Josephson array at offset charge 2/5 on the four-dimensional hypercubic lattice: moment bootstrap

On the infinite four-dimensional hypercubic lattice, each site has a phase θ and an integer charge n = −i∂/∂θ. A site has 8 neighbours. With ν = n − 2/5 and θ_ij = θ_i − θ_j,
H = ½ Σ ν_i² − 0.05 Σ_⟨ij⟩ cos θ_ij.
Bound the ground-state energy per site, e.

Bounds and proved ranges are rounded outwards (lower ends down, upper ends up). Gaps come from the rounded bounds.

A first lower bound is an uncertainty relation. Let C + iS = 0.05 Σ_j exp i(θ − θ_j) around a site, so that C² + S² ≤ 0.16. For A = ν − i(3/4)S, A†A ≥ 0 reads ν² ≥ ¾C − (9/16)S². A site's energy is at least ½ν² − ½C ≥ (9/32)C² − (1/8)C − 0.045, so e ≥ −53/900. Using instead ν² ≥ 0.16 and C ≤ 0.4 gives −0.12.

Trial states give the upper bounds 0.0582 from a mean-field product with ⟨n⟩ = 0.28 and |⟨exp iθ⟩| = 0.55; 0.0576 from a product of clusters of 4 sites.

The bootstrap works with the moments of a large periodic lattice's ground state, which stays a ground state when averaged over the space group, complex conjugation and the global phase. Let 1 be a neighbour of site 0, with a prime for another such neighbour, and average over the choices. Products are Weyl-ordered. Then
e = ½⟨ν²⟩ − 0.2⟨cos(θ₀ − θ₁)⟩.
Minimizing this under constraints that the ground state obeys gives a lower bound. For any operators O, the matrix ⟨O†O′⟩ is positive (positivity), and ⟨[H, O]⟩ = 0 (stationarity). As no O can lower the energy, the matrix G(O, O′) = ½⟨O†[H, O′] + O′†[H, O]⟩ is positive too (stability). For example,
⟨[H, ν₀ exp i(θ₀ − θ₁)]⟩ = −0.025 − 0.175⟨cos(θ₁ − θ₁′)⟩ − ⟨ν₀ν₁ cos(θ₀ − θ₁)⟩ + ⟨ν₀² cos(θ₀ − θ₁)⟩ + 0.025⟨cos(2θ₀ − 2θ₁)⟩ + 0.175⟨cos(2θ₀ − θ₁ − θ₁′)⟩ = 0
G(exp(iθ), exp(iθ)) = 1/2 + ⟨ν⟩
G(exp(−iθ), exp(−iθ)) = 1/2 − ⟨ν⟩
G(exp i(θ₀ − θ₁), exp i(θ₀ − θ₁)) = 1

The first rung is positivity for the operators 1, ν₀, and ν_j and exp ±iθ_0j for the 8 neighbours j of site 0. Later rungs add stationarity and stability, which grow with the moments in use, and these groups of operators (not counting any that the first rung has):
phases (9 operators): exp iθ within one step
far (144 operators): ν and exp iθ_ij on bonds with an end within one step
two-step (120 operators): exp iθ_ik for two-step paths ijk that contain site 0
doubles (184 operators): exp 2iθ_ij on bonds at site 0, and exp ±i(θ_ji + θ_jk) for paths ijk that contain site 0
kicks (100 operators): exp iθ_i times 1, ν_i, ν_j or exp iθ_ij, and adjoints, on the same bonds
currents (32 operators): ν_i exp ±iθ_ij there
integers: ⟨O†N(N − 1)O′⟩ is positive for phase factors O, as N = n₀ or n₀ + n_j is a whole number
Each dual certificate is checked in interval arithmetic. Its residual is controlled by a priori bounds from ⟨ν²⟩ ≤ 0.57, which holds because e is at most the energy of n = 0.

Each row keeps the earlier constraints. Where there was a choice, the first column shows the gap that each candidate would leave, and the best was taken. Gaps to 0.0576 are relative to the best trial state's gain over the state n = 0, which is 0.08 − 0.0576 = 0.0224.
gap if added | added | moments | largest matrix | e ≥ | gap | seconds (other candidates excluded)
– | first rung | 14 | 26 | −0.0390 | 431% | 0.02
phases 431%, far 422%, two-step 353%, doubles 365%, kicks 308%, currents 308%, integers 253%, stationarity 431%, stability 431% | integers | 67 | 26 | 0.0010 | 253% | 0.02
phases 247%, far 242%, two-step 194%, doubles 191%, kicks 88%, currents 94%, stationarity 239%, stability 253% | kicks | 82 | 50 | 0.0380 | 88% | 0.1
phases 88%, far 88%, two-step 86%, doubles 88%, currents 75%, stationarity 77%, stability 88% | currents | 84 | 58 | 0.0407 | 75% | 0.1
phases 75%, far 69%, two-step 54%, doubles 72%, stationarity 73%, stability 75% | two-step | 342 | 178 | 0.0454 | 54% | 1
phases 54%, far 53%, doubles 53%, stationarity 51%, stability 54% | stationarity | 342 | 178 | 0.0461 | 51% | 2
phases 51%, far 48%, doubles 48%, stability 51% | far | 473 | 322 | 0.0469 | 48% | 7
phases 48%, doubles 45%, stability 48% | doubles | 769 | 506 | 0.0476 | 45% | 42
phases 45%, stability 45% | phases | 769 | 506 | 0.0476 | 45% | 42
– | stability | 819 | 506 | 0.0476 | 45% | 45
The last rung has 31 stationarity equations. Its gap is 287% without integers, 70% without currents, 58% without two-step, 51% without stationarity, 48% without far, 48% without doubles and still 45% without any one of kicks, phases or stability.

Some optimal moments of the first and last rungs follow. They are uncertified, and quantities at an optimum use their unrounded values. Extremizing a moment on the last rung, with the energy held below the best trial state's, proves a range for it. A dash marks a first-rung moment that isn't in e, or a range that wasn't calculated.
moment | first rung | last rung | proved range
⟨ν⟩ | – | −0.11 | −0.30 to 0.10
⟨ν²⟩ | 0.06 | 0.24 | 0.18 to 0.29
⟨cos(θ₀ − θ₁)⟩ | 0.35 | 0.36 | 0.18 to 0.44
⟨ν₀ν₁⟩ | – | −0.005 | –
⟨cos(2θ₀ − 2θ₁)⟩ | – | 0.005 | –
The mean charge ⟨n⟩ = ⟨ν⟩ + 2/5 is strictly between 0 and 1, which excludes a Mott insulator of integer filling. In all, 0.0476 ≤ e ≤ 0.0576.

With integers, kicks, currents, two-step and stationarity added, at other Josephson couplings:
factor | e ≥ | trial state's e | ⟨ν⟩
1/4 | 0.079663 | 0.079688 | −0.4001 to −0.3988
1/2 | 0.0763 | 0.0788 | −0.41 to −0.15
2 | −0.045 | −0.020 | −0.28 to 0.22
4 | −0.270 | −0.226 | −0.31 to 0.30